Onsager's bound for 19 line charges in a quartic trap

19 classical line charges (or point vortices) move in a plane, each of charge q = 1. A pair at distance r has the energy −qq′ ln r, and the trap gives each particle ρ⁴/4 + ρ²/2, where ρ is its distance from the centre. Enclose the lowest energy E₀.

Bounds are rounded outwards (lower ones down, upper ones up). Gaps come from the printed bounds.

Onsager's idea is to smear each charge over a disc of radius a. By Newton's theorem that can only lower the repulsions, and it adds the self-energy q²(1/8 − ½ ln a). The result is a charged fluid, whose energy is convex in its density, so it can't lie below the fluid's equilibrium.

Averaging over the disc takes ρ² to ρ² + (1/2)a² and ρ⁴ to ρ⁴ + 2a²ρ² + (1/3)a⁴. With a = 0.41 (the best in a scan by steps of 0.01), a disc in the well W = ρ⁴/4 + 0.8319ρ²/2 thus has the true trap energy plus 0.037315. In equilibrium Gauss's law puts the charge y = ρW′ = ρ⁴ + 0.8319ρ² within ρ, so the fluid runs from ρ = 0 to R = 1.99067, where y = 19. Its energy ∫ (−y ln ρ + W) dy is the rise of 0.1875ρ⁸ + 0.485275ρ⁶ + 0.259522ρ⁴ between them, less 180.5 ln R, which is −43.758 with the unrounded edges and coefficients. Correcting 19 trap energies, and removing 19 self-energies of 0.57080, gives E₀ ≥ −55.313. These other radii do worse:
a | coefficient of ρ²/2 | outer edge | self-energy | lower bound
0.11 | 0.9879 | 1.973 | 1.2286 | −63.47
0.21 | 0.9559 | 1.977 | 0.9053 | −58.22
0.31 | 0.9039 | 1.983 | 0.7106 | −55.97
0.51 | 0.7399 | 2.001 | 0.4617 | −55.78
0.61 | 0.6279 | 2.014 | 0.3721 | −57.14
0.81 | 0.3439 | 2.047 | 0.2304 | −62.10
In every row, the inner edge is 0.

The best of 300 numerical descents gives −55.313 ≤ E₀ ≤ −54.793. Its particles lie at these ρ:
fluid | crystal | 2a | median distance to the nearest particle
0.00–1.99 | 4 at 0.93, 15 at 1.65–1.72 | 0.82 | 0.68

Overlapping discs account for 5.1% of the gap (uncertified, from unrounded values): 19 pairs within 0.82, the closest at 0.66. The rest is the smeared crystal's energy above the fluid's. Relative to Σq² = 19, the gap is 2.7%.